One electron on the bare nuclei of C₂H₃F₂NO (SMILES NC(=O)C(F)F)

The 9 nuclei of C₂H₃F₂NO are fixed by this idealized Z-matrix, in bohr and degrees:
N1
C2 N1 2.6
O3 C2 2.3 N1 120
C4 C2 2.9 N1 116 O3 180
F5 C4 2.6 C2 112 N1 0
F6 C4 2.55 C2 112 N1 120
H7 N1 1.9 C2 120 O3 165
H8 N1 1.9 C2 117 O3 5
H9 C4 2.05 C2 109 N1 −120
One nonrelativistic electron in ℝ³ has H = −½Δ − Σ Zᵢ/rᵢ in atomic units. We enclose the deepest levels of this ion, C₂H₃F₂NO⁴⁷⁺.

Bounds are rounded outwards (lower ones down, upper ones up). Percentages come from the printed numbers.

Near a nucleus Z, the other 8 attract by Φ + U₁ + U₂ + …, where the multipole Uₗ has the angular mean square (Mₗrˡ)²/(2l+1), so M₁ is the field. Its 1s level should be near e = −Z²/2 − Φ. Distances are shown rounded, but all sums use them unrounded.
N1: Φ = 6/2.6 + 8/4.25 + 6/4.67 + 9/5.01 + 9/6.44 + 2×1/1.9 + 1/5.99 ≈ 9.888, so e ≈ −34.388. The fields, 0.89 from C2, 0.44 from O3, 0.36 from F5, 0.28 from H7 and 4 more, combine to M₁ = 1.65; M₂ = 0.488 and M₃ = 0.223.
C2: Φ = 7/2.6 + 8/2.3 + 6/2.9 + 9/4.56 + 9/4.52 + 1/3.91 + 1/3.85 + 1/4.06 ≈ 12.963, so e ≈ −30.963. The fields, 1.5 from O3, 1.0 from N1, 0.71 from C4, 0.44 from F6 and 4 more, combine to M₁ = 0.267; M₂ = 0.797 and M₃ = 0.432.
O3: Φ = 7/4.25 + 6/2.3 + 6/4.60 + 9/6.73 + 9/5.58 + 1/5.92 + 1/4.63 + 1/5.22 ≈ 9.088, so e ≈ −41.088. The fields, 1.1 from C2, 0.39 from N1, 0.29 from F6, 0.28 from C4 and 4 more, combine to M₁ = 2.16; M₂ = 0.622 and M₃ = 0.224.
C4: Φ = 7/4.67 + 6/2.9 + 8/4.60 + 9/2.6 + 9/2.55 + 1/4.95 + 1/6.39 + 1/2.05 ≈ 13.145, so e ≈ −31.145. The fields, 1.4 from F6, 1.3 from F5, 0.71 from C2, 0.38 from O3 and 4 more, combine to M₁ = 1.10; M₂ = 0.406 and M₃ = 0.431.
F5: Φ = 7/5.01 + 6/4.56 + 8/6.73 + 6/2.6 + 9/4.14 + 1/4.29 + 1/6.91 + 1/3.79 ≈ 9.026, so e ≈ −49.526. The fields, 0.89 from C4, 0.53 from F6, 0.29 from C2, 0.28 from N1 and 4 more, combine to M₁ = 1.93; M₂ = 0.452 and M₃ = 0.137.
F6: Φ = 7/6.44 + 6/4.52 + 8/5.58 + 6/2.55 + 9/4.14 + 1/6.65 + 1/7.98 + 1/3.74 ≈ 8.918, so e ≈ −49.418. The fields, 0.92 from C4, 0.53 from F5, 0.29 from C2, 0.26 from O3 and 4 more, combine to M₁ = 1.99; M₂ = 0.487 and M₃ = 0.147.

Cutting space into disjoint balls and their exterior, with Neumann conditions, lowers every level. For a nucleus alone in a ball of radius d, the slopes of hydrogen's regular s and p solutions at Zd give floors, in units of Z²: F (d = 1.1) has its first two levels above −0.501×81 and −0.142×81; O (d = 0.7) has its first two levels above −0.503×64 and −0.181×64; N (d = 0.8) has its first two levels above −0.503×49 and −0.181×49; C (d = 0.8) has its first two levels above −0.509×36 and −0.193×36; H (d = 0.5) has no level under −3.056. In C4's ball the others attract by at most Σ Z/(distance − 0.8) ≈ 7/3.87 + 6/2.1 + 8/3.80 + 9/1.8 + 9/1.75 + 1/4.15 + 1/5.59 + 1/1.25, which rounds up to 18.2. The exterior's potential is harmonic, so it is lowest on some ball's surface. For each ball, here are that attraction, the floors under its first two levels, and the floor under the potential on its surface.
ball | others | first | second | surface
N1 | 13.0 | −37.7 | −21.9 | −21.8
C2 | 17.9 | −36.3 | −24.9 | −25.4
O3 | 11.3 | −43.5 | −22.9 | −22.8
C4 | 18.2 | −36.6 | −25.2 | −25.7
F5 | 12.8 | −53.4 | −24.4 | −21.0
F6 | 12.7 | −53.3 | −24.3 | −20.9
H9 (the worst H) | 14.4 | −17.5 | – | −16.4
So at most 6 levels lie under ρ = −25.7, set by C4's surface, and the ground energy is at least −53.4, against −1152 for the united atom.

With that count, Temple's lower bound lies about σ²/(−25.7 − e) under the energy of a trial function with variance σ². A plain 1s has σ² ≈ M₁²/Z² + 9M₂²/2Z⁴ + 45M₃²/Z⁶. The factor 1 + Σ Uₗ(1/(lZ²) + r/((l+1)Z)), over l ≤ L, cancels those multipoles and gains about 9M₁²/4Z⁴ + 15M₂²/2Z⁶ + 525M₃²/8Z⁸.
N1: σ² ≈ 1.65²/49 + 0.488²/534 + 0.223²/2614 ≈ 0.056, and with every remainder bounded it is at most 0.057, costing 0.057/8.69 = 0.0066. Polarizing gains 0.0026 + 1.5×10⁻⁵ + 5.7×10⁻⁷, and leaves σ² ≤ 0.00070, 8.5×10⁻⁵, 6.0×10⁻⁵ for L = 1, 2, 3.
C2: σ² ≈ 0.267²/36 + 0.797²/288 + 0.432²/1037 ≈ 0.0044, and with every remainder bounded it is at most 0.0046, costing 0.0046/5.26 = 0.00087. Polarizing gains 0.00012 + 0.00010 + 7.3×10⁻⁶, and leaves σ² ≤ 0.0026, 0.00024, 2.7×10⁻⁵ for L = 1, 2, 3.
O3: σ² ≈ 2.16²/64 + 0.622²/910 + 0.224²/5825 ≈ 0.073, and with every remainder bounded it is at most 0.074, costing 0.074/15.4 = 0.0048. Polarizing gains 0.0026 + 1.1×10⁻⁵ + 2.0×10⁻⁷, and leaves σ² ≤ 0.00068, 6.7×10⁻⁵, 5.3×10⁻⁵ for L = 1, 2, 3.
C4: σ² ≈ 1.10²/36 + 0.406²/288 + 0.431²/1037 ≈ 0.034, and with every remainder bounded it is at most 0.035, costing 0.035/5.45 = 0.0064. Polarizing gains 0.0021 + 2.6×10⁻⁵ + 7.3×10⁻⁶, and leaves σ² ≤ 0.00073, 0.00029, 6.7×10⁻⁵ for L = 1, 2, 3.
F5: σ² ≈ 1.93²/81 + 0.452²/1458 + 0.137²/11810 ≈ 0.046, and with every remainder bounded it is at most 0.047, costing 0.047/23.8 = 0.0020. Polarizing gains 0.0013 + 2.9×10⁻⁶ + 2.9×10⁻⁸, and leaves σ² ≤ 0.00021, 1.5×10⁻⁵, 1.3×10⁻⁵ for L = 1, 2, 3.
F6: σ² ≈ 1.99²/81 + 0.487²/1458 + 0.147²/11810 ≈ 0.049, and with every remainder bounded it is at most 0.049, costing 0.049/23.7 = 0.0021. Polarizing gains 0.0014 + 3.3×10⁻⁶ + 3.3×10⁻⁸, and leaves σ² ≤ 0.00024, 1.7×10⁻⁵, 1.4×10⁻⁵ for L = 1, 2, 3.

Lehmann's method treats the 6 functions together: if (H−λ)(H−ρ) is negative on the span of m of them, m levels lie between λ and ρ. Terms between sites are bounded by Cauchy–Schwarz. This and Ritz's upper bounds take 0.7 s of interval arithmetic. The table has each level's enclosure without polarization, its widths before rounding as L grows, and the best enclosure.
level | near | L=0 | widths at L=1, 2, 3 | best | width/Φ
1 | F5 | [−49.5282, −49.5262] | 9×10⁻⁶, 5×10⁻⁷, 4×10⁻⁷ | [−49.5274953, −49.5274948] | 6×10⁻⁶%
2 | F6 | [−49.4206, −49.4184] | 1×10⁻⁵, 6×10⁻⁷, 5×10⁻⁷ | [−49.4198102, −49.4198096] | 7×10⁻⁶%
3 | O3 | [−41.0932, −41.0883] | 4×10⁻⁵, 4×10⁻⁶, 3×10⁻⁶ | [−41.090938, −41.090934] | 4×10⁻⁵%
4 | N1 | [−34.3949, −34.3883] | 8×10⁻⁵, 9×10⁻⁶, 6×10⁻⁶ | [−34.390967, −34.390960] | 7×10⁻⁵%
5 | C4 | [−31.1518, −31.1454] | 0.0001, 5×10⁻⁵, 2×10⁻⁵ | [−31.14754, −31.14751] | 0.0002%
6 | C2 | [−30.96426, −30.96339] | 0.0005, 5×10⁻⁵, 9×10⁻⁶ | [−30.963633, −30.963622] | 8×10⁻⁵%

The F levels spread over at least 0.107, from F5 up to F6. The C levels spread over at least 0.183, from C4 up to C2. To more digits O3's e is in [−41.0883471, −41.0883470], so level 3 lies between 0.00258 and 0.00260 below it. The balls' −53.4 was 7.8% too low.